A moment bootstrap for the Kondo lattice model on the zigzag ladder at n = 1

Spin-½ electrons move on an infinite one-dimensional lattice. Each site i also has a localized spin ½, labelled i′. The bonds are of two types:
  α (first neighbours): j–(j+1), with t = 1
  β (second neighbours): j–(j+2), with t = −1
Each site has four bonds.

  H = −Σ_bonds t T_ij + Σ_sites J_K S_i·S_i′,

with T_ij = Σ_σ (c†_iσ c_jσ + h.c.), n_i = n_i↑ + n_i↓ and S_i the spin at i. Here J_K = 4. There is n = 1 electron per site, and e is the ground-state energy per site. Which families of operators raise the lower bound on e most?

Bounds on e are rounded outwards (lower ones down, upper ones up). Gaps and percentages come from the rounded bounds.

For any operators O_a, the matrix ⟨O_a† O_b⟩ is positive semidefinite. The expectation values (moments) of a ground state averaged over the symmetries of H obey this. So the least energy of all symmetric moments that do, and that have the given density, is a lower bound, which a sum of squares certifies. The equation of motion
  [c_2↑, H] = [c_0↑ + c_4↑] − [c_1↑ + c_3↑] + 2(S_2′·σ c_2)↑
suggests which O to try, with σ the Pauli matrices.

Positive density matrices on single bonds, kept throughout, give e ≥ −4.61463. At that optimum the amplitudes g = ⟨c†_i↑ c_j↑⟩ around the unprimed orbital of a site have Σg² = 4 × 0.396² ≈ 0.627, above Pauli's limit ⟨n↑⟩(1 − ⟨n↑⟩) = 0.500 × 0.500 ≈ 0.250. Operators are taken from windows: those of radius 0 and 1, counted in bonds, around the sites 0 1 2 3 hold 4 and 8 sites. Taking as O every c_i and c†_i in the largest window gives −4.19916. That optimum has Σg² = 4 × 0.207² ≈ 0.171. The orbital is empty, spin up, spin down or doubly occupied with probabilities 0.062, 0.438, 0.438 and 0.062, for which Cauchy–Schwarz allows 0.438(√0.062 + √0.062)² ≈ 0.109, so no state has these moments. Adding b_iσ = (2n_i,−σ − 1)c_iσ and S_i′ c_i gives −3.41620.

Upper bounds come from trial states. Uncorrelated sites, filled at random so as to minimize just the on-site terms, have energy −3. A Fermi sea among frozen local spins (hardly any net spin) gives e ≤ −1.91400. Matrix-product states of bond dimension 16, 40 and 100 give e ≤ −3.31944, −3.32946 and −3.32999. A gap is the distance from a lower bound to −3.32999, relative to the energy −3 + 3.32999 = 0.32999 gained over the uncorrelated sites.

Each round now tries every remaining family and keeps the best. One-site operators fill the window of radius 1, and the others that of radius 0, which has 5 bonds. Here a pair i, j is a bond; a triple i, j, k is any three connected sites; l is two bonds from i; ñ_i = n_i − 1. Adjoints and all spin components are included, and an index may be primed. A ground state also has ⟨[H, O]⟩ = 0, which is tried for number-conserving O of low degree whose equation needs no new moments. Each entry is the rise of the rounded lower bound, in percent of the distance 0.08621 from −3.41620 to the upper bound, and 0 stands for anything under 0.05.
family | new moments at first | round 1 | round 2 | round 3 | round 4 | round 5 | round 6
{n_i, n_i², S_i S_i′, S_i, c†_i c_j} | 113 | 1.4 | 0.2 | 0.3 | 0.2 | 0.3 | 0.4
{c_i c_i, c_i c_j} | 23 | 0 | 0 | 0 | 0 | 0 | 0.1
ñ_i c_j | 55 | 4.7 | 2.5 | kept | kept | kept | kept
S_i c_j | 178 | 53.8 | kept | kept | kept | kept | kept
c†_i c_j c_j | 59 | 2.6 | 2.0 | 1.2 | 1.4 | kept | kept
S_i S_j | 75 | 0 | 0 | 0 | 0 | 0 | 0
ñ_i ñ_j | 5 | 0 | 0 | 0 | 0 | 0 | 0
{c†_i b_j, b†_i b_j} | 79 | 0 | 0 | 0 | 0 | 0 | 0
c†_i c_j c_k | 252 | 0 | 2.5 | 2.5 | kept | kept | kept
ñ_i c_l | 22 | 0 | 0 | 0.1 | 0.2 | 0.1 | 0.2
S_i c_l | 56 | 0 | 0.4 | 0.3 | 0.5 | 0.9 | 1.2
⟨[H, O]⟩ = 0 | 0 | no equations | 0.3 | 0.9 | 1.3 | 4.3 | kept
Once c†_i c_j c_j is in, the gain from ⟨[H, O]⟩ = 0 grows from 1.3% to 4.3%. Once S_i c_j is in, the gain from c†_i c_j c_k grows from 0% to 2.5%. Most of what {n_i, n_i², S_i S_i′, S_i, c†_i c_j} offered in round 1 is also supplied by S_i c_j.

In the ladder each row adds to those above it. The last columns are some uncertified means at one optimum. Sums and limits use their unrounded values.
added | moments | largest matrix | seconds for this solve alone | lower bound | gap | S_i·S_i′ | T_ij on α | T_ij on β | Σg² | its Cauchy–Schwarz limit
bonds only | 69 | 10 | <0.1 | −4.61463 | 389% | −0.362 | 1.583 | −1.583 | 0.627 | 0.225
c_i | 74 | 10 | <0.1 | −4.19916 | 263% | −0.636 | 0.827 | −0.827 | 0.171 | 0.109
{b_i, S_i′ c_i} | 104 | 24 | <0.1 | −3.41620 | 26% | −0.659 | 0.387 | −0.395 | 0.038 | 0.074
S_i c_j | 282 | 44 | 0.1 | −3.36981 | 12% | −0.660 | 0.332 | −0.399 | 0.034 | 0.084
ñ_i c_j | 355 | 54 | 0.3 | −3.36768 | 11% | −0.660 | 0.331 | −0.398 | 0.033 | 0.086
c†_i c_j c_k | 573 | 78 | 1 | −3.36553 | 11% | −0.660 | 0.327 | −0.399 | 0.033 | 0.086
c†_i c_j c_j | 602 | 88 | 1 | −3.36430 | 10% | −0.660 | 0.325 | −0.398 | 0.033 | 0.087
⟨[H, O]⟩ = 0 | 602 | 88 | 1 | −3.36063 | 9.3% | −0.669 | 0.327 | −0.356 | 0.029 | 0.081
S_i c_l | 639 | 92 | 1 | −3.35956 | 9.0% | −0.670 | 0.325 | −0.354 | 0.029 | 0.081
all the others at once | 1215 | 94 | 2 | −3.35895 | 8.8% | −0.670 | 0.326 | −0.352 | 0.029 | 0.081
A spin with four neighbours has Σ_j S_i·S_j ≥ −1.5. In the row 'bonds only', the unprimed orbital of a site holds a spin with probability 0.657, which allows −0.986, yet the sum is −1.169. The later rows respect this to 0.01 on that orbital.

From the bound −3.35956 after round 6, leaving out {b_i, S_i′ c_i} costs 0.16366; c_i costs 0.12261; S_i c_j costs 0.04470; ñ_i c_j costs 0.00477; c†_i c_j c_j costs 0.00411; ⟨[H, O]⟩ = 0 costs 0.00397; c†_i c_j c_k costs 0.00338; S_i c_l costs 0.00107.

The gap 0.02896 of the best bound splits among the terms of H by the difference of their uncertified means:
term | coefficient per site | mean in the bound | in the best trial state | part of the gap
S_i·S_i′ | 4 | −0.6703 | −0.6708 | −0.002
T_ij on α bonds | −1 | 0.3258 | 0.3218 | 0.004
T_ij on β bonds | 1 | −0.3518 | −0.3250 | 0.027

Result: −3.35895 ≤ e ≤ −3.32999, a gap of 8.8%.